A nuclear rotor with a frozen quasiparticle at spin 33/2: bounds from sums of squares

A rigid core with rotational constants a_k = 12, 3, 4 carries a fixed angular momentum j = (0, 0, 13/2). Its energy is Σ a_k (S_k − j_k)², less the constant 169. On the 34 states of S = 33/2, with [S_x, S_y] = iS_z,
H = 12 S_x² + 3 S_y² + 4 S_z² − 52 S_z.
Bound the lowest eigenvalue E.

Bounds are rounded outwards (lower ones down, upper ones up). Gaps and percentages come from the printed numbers, unless stated otherwise.

A coherent state along the unit vector n has ⟨S_x²⟩ = 264 n_x² + 8.25, so ⟨H⟩ = 3168 n_x² + 792 n_y² + 1056 n_z² − 858 n_z + 156.75. At n = (0, 0, 1), E ≤ 354.8. At the unrounded minimum the curvatures of ⟨H⟩/S are 20.00 and 308.0, so harmonic fluctuations would lower its 354.75 by (√308.0 − √20.00)²/4, to 311.99 (uncertified). With m the projection on the unrounded best n, the states m = 31/2 and 29/2 lie 164 and 321 above m = 33/2, and |⟨33/2|H|29/2⟩| ≈ 103. Mixing m ≥ 29/2 gives E ≤ 324.33, m ≥ 25/2 gives E ≤ 315.67, m ≥ 17/2 gives E ≤ 311.85 and m ≥ 1/2 gives E ≤ 311.48.

Berezin–Lieb. H is an integral over coherent-state projectors, which resolve the identity, of a function found by S_x → 17.5 n_x and S_x² → 17.5·18 n_x² − 8.75. So E is at least that function's minimum on the sphere. The function is 3780 n_x² + 945 n_y² + 1260 n_z² − 910 n_z − 166.25. Adding −806.4 (n² − 1) and completing squares, E ≥ −166.25 + 806.4 − 455²/453.6 ≥ 183.7.

Real squares. Adding −2.5 times the Casimir S_x² + S_y² + S_z² = 288.75 gives H − 721.875 = 9.5 S_x² + 0.5 S_y² + 1.5 S_z² − 52 S_z. Completing each square, E ≥ 721.875 − 26²/1.5 ≥ 271.2. Equality would need the sharp values S_x = 0, S_y = 0 and S_z ≈ 17.3, against ΔS_x ΔS_y ≥ |⟨S_z⟩|/2 ≈ 8.65.

Complex squares are positive too, and bring in the commutators:
A = 9.56 S_x + 2.31 iS_y, A†A = 91.3936 S_x² + 5.3361 S_y² − 22.0836 S_z,
B = 1.56 S_z − 24.845, B†B = 2.4336 S_z² − 77.5164 S_z + 617.274025.
With −2.44 times the Casimir,
H − 704.55 = 9.56 S_x² + 0.56 S_y² + 1.56 S_z² − 52 S_z = A†A/9.56 + B†B/1.56 + r S_y² − 24.845²/1.56,
where r = 0.56 − 2.31²/9.56 ≈ 0.0018 > 0. So E ≥ 704.55 − 24.845²/1.56 ≥ 308.86.

Diagonalization gives E ≤ 311.4768, which is about 43.3 below the best coherent state's 354.75. Gaps are shares of that 43.3. The ground state's unrounded moments give ⟨A†A/9.56⟩ ≈ 0.40, ⟨B†B/1.56⟩ ≈ 2.2 and ⟨r S_y²⟩ ≈ 0.053. The harmonic estimate is too high by 1.2%. The best sums of squares of polynomials of degree d in the spin give these bounds, beside the (uncertified) moments of their dual solutions. Each row has its own certificate, which isn't printed, so d = 1 can beat the rounded squares above.
d | operators | E ≥ | gap | ⟨S_x²⟩ | ⟨S_y²⟩ | ⟨S_z²⟩ | ⟨S_z⟩ | time
1 | 4 | 308.9219 | 5.9% | 1.93 | 32.94 | 253.88 | 15.93 | 20 ms
2 | 9 | 311.4755 | 0.0030% | 2.21 | 29.06 | 257.48 | 16.00 | 60 ms
exact | – | 311.4767 | – | 2.21 | 29.06 | 257.48 | 16.00 | –

For other spins, with the linear terms multiplied by S/16.5, the energy, that scale and each method's gap are below. The row S = 33/2 uses the figures above, and the others unrounded ones.
S | E ≤ | scale | Berezin–Lieb | real squares | d = 1 | d = 2
4 | 34.0 | 9.64 | 358% | 107% | 21% | 0.091%
8 | 94.1 | 20.3 | 318% | 98% | 11% | 0.016%
33/2 | 311.5 | 43.3 | 295% | 93% | 5.9% | 0.0030%
33 | 1083.4 | 88.1 | 284% | 90% | 3.1% | ≤0.01%
66 | 4013.0 | 178 | 278% | 88% | 1.6% | ≤0.01%